The vorticity at which a superconducting ring nucleates in a non-uniform field

The linearized Ginzburg–Landau operator H = (−i∇ − A)² + 4r² acts on the continuum ring 1/3 < r < 1, with ∂ψ/∂r = 0 at r = 1/3 and ∂ψ/∂r = 0 at r = 1. The field is B = 2 − 8r², in the hole too, so A_φ = r − 2r³. Which angular factor e^(imφ) has the lowest level E, and what is E?

Bounds are rounded outwards (lower ones down, upper ones up). Gaps come from the printed numbers.

The enclosed flux is Φ = r² − 2r⁴ quanta, and sector m has the potential (m − Φ)²/r² + 4r². Since −1 ≤ Φ ≤ 0.125, any m < −1 or m > 1 has a higher potential everywhere than the nearer of those two, and can't be lowest. Put r = 1/3 + (2/3)x and call the radial function f(x). For f > 0 obeying the boundary conditions, a sector's lowest level lies within the range of Hf/f (Barta). When its numerator and denominator are expanded in x^j(1 − x)^(n − j), with n the larger degree, Hf/f is a weighted mean of the ratios of their coefficients. Numerical solutions suggest separating the sectors at 3.7.

m = 0: Hf = [−(6561 + 13122x)f″ − 13122f′ + (1492 + 8504x + 15024x² + 5920x³ − 2560x⁴ + 6144x⁵ + 7168x⁶ + 2048x⁷)f]/(2916 + 5832x), with f′(1) = 0 and f′(0) = 0.
  f = 5 − 3x² + 2x³, f′ = −6x + 6x²,
  Hf/f = (23413 + 60626x − 82776x² + 3536x³ − 20432x⁴ + 21504x⁵ + 27680x⁶ − 6656x⁷ − 4608x⁸ + 4096x⁹ + 2048x¹⁰)/(7290 + 14580x − 4374x² − 5832x³ + 5832x⁴).
The ratios are 23413/7290 ≈ 3.21, 294756/87480 ≈ 3.37, 1516443/454896 ≈ 3.33, 4333424/1358856 ≈ 3.19, 7695906/2598156 ≈ 2.96, 8876664/3341736 ≈ 2.66, 6713766/2945160 ≈ 2.28, 3300912/1767096 ≈ 1.87, 1042713/695466 ≈ 1.50, 212868/163296 ≈ 1.30, 28431/17496 ≈ 1.63, all below 3.7.

m = −1: Hf = [−(6561 + 26244x + 26244x²)f″ − (13122 + 26244x)f′ + (32272 + 24448x + 24256x² − 5504x³ − 11456x⁴ + 1024x⁵ + 19456x⁶ + 16384x⁷ + 4096x⁸)f]/(2916 + 11664x + 11664x²).
  f = 5 + 6x² − 9x³ + 5x⁴ − x⁵, f′ = 12x − 27x² + 20x³ − 5x⁴,
  Hf/f = (41314 + 2071x + 531433x² + 124312x³ − 739723x⁴ + 249930x⁵ + 87456x⁶ + 69696x⁷ + 38112x⁸ − 30112x⁹ − 13312x¹⁰ + 12800x¹¹ + 2048x¹² − 2048x¹³)/(7290 + 29160x + 37908x² + 21870x³ − 10206x⁴ − 24786x⁵ + 23328x⁶ − 5832x⁷).
The ratios are 41314/7290 ≈ 5.67, 539153/123930 ≈ 4.35, 3778777/956448 ≈ 3.95, 17922565/4448358 ≈ 4.03, 59727342/13920984 ≈ 4.29, 141069171/30938760 ≈ 4.56, 238282254/50196024 ≈ 4.75, 289979190/60165828 ≈ 4.82, 254743866/53282610 ≈ 4.78, 160599915/34456914 ≈ 4.66, 71436897/15833880 ≈ 4.51, 21605373/4903254 ≈ 4.41, 4080942/918540 ≈ 4.44, 373977/78732 ≈ 4.75, all above 3.7.

m = 1: Hf = [−(6561 + 26244x + 26244x²)f″ − (13122 + 26244x)f′ + (23200 − 1472x + 39808x² + 77440x³ + 30016x⁴ + 1024x⁵ + 19456x⁶ + 16384x⁷ + 4096x⁸)f]/(2916 + 11664x + 11664x²).
  f = 2 + x² − 2x³ + x⁴, f′ = 2x − 6x² + 4x³,
  Hf/f = (16639 − 1472x + 156384x² + 105992x³ − 146960x⁴ − 800x⁵ − 23072x⁶ + 25600x⁷ + 27808x⁸ − 10752x⁹ − 4608x¹⁰ + 4096x¹¹ + 2048x¹²)/(2916 + 11664x + 13122x² + 2916x³ − 4374x⁴ − 5832x⁵ + 5832x⁶).
The ratios are 16639/2916 ≈ 5.706, 198196/46656 ≈ 4.248, 1238366/333882 ≈ 3.709, 5249452/1417176 ≈ 3.704, 15837673/3980340 ≈ 3.979, 34097640/7797384 ≈ 4.373, 52294788/10926252 ≈ 4.786, 56902392/11039976 ≈ 5.154, 43440705/7992756 ≈ 5.435, 22724388/4053240 ≈ 5.606, 7778430/1371978 ≈ 5.670, 1583388/279936 ≈ 5.656, 150903/26244 ≈ 5.750, all above 3.7.

So the ground state has m = 0. Polynomials fitted to flatten Hf/f about the numerical energies, checked exactly, for it and for m = −1, which lies about 2.22 higher:
degree | E ≥ | E ≤ | m = −1 level ≥ | ≤ | E's gap/splitting | seconds
3 | 2.12 | 2.79 | 3.2 | 7.6 | 0.30 | 0.01
4 | 2.17 | 2.55 | 3.8 | 5.5 | 0.17 | 0.02
6 | 2.335 | 2.361 | 4.44 | 4.72 | 0.012 | 0.02
8 | 2.3473 | 2.3493 | 4.556 | 4.589 | 9.0e-4 | 0.03
11 | 2.348300 | 2.348341 | 4.5715 | 4.5727 | 1.8e-5 | 0.03
15 | 2.34832092 | 2.34832122 | 4.572107 | 4.572118 | 1.4e-7 | 0.05

The candidate sectors' lowest levels are about 4.572 (m = −1), 2.348 (m = 0) and 5.072 (m = 1).

The lowest sector as B is scaled:
factor | m | lower | upper
0.3 | 0 | 2.1950 | 2.1951
0.55 | 0 | 2.2310 | 2.2311
0.85 | 0 | 2.3017 | 2.3018
1 | 0 | 2.3483 | 2.3484
1.1 | 0 | 2.3834 | 2.3835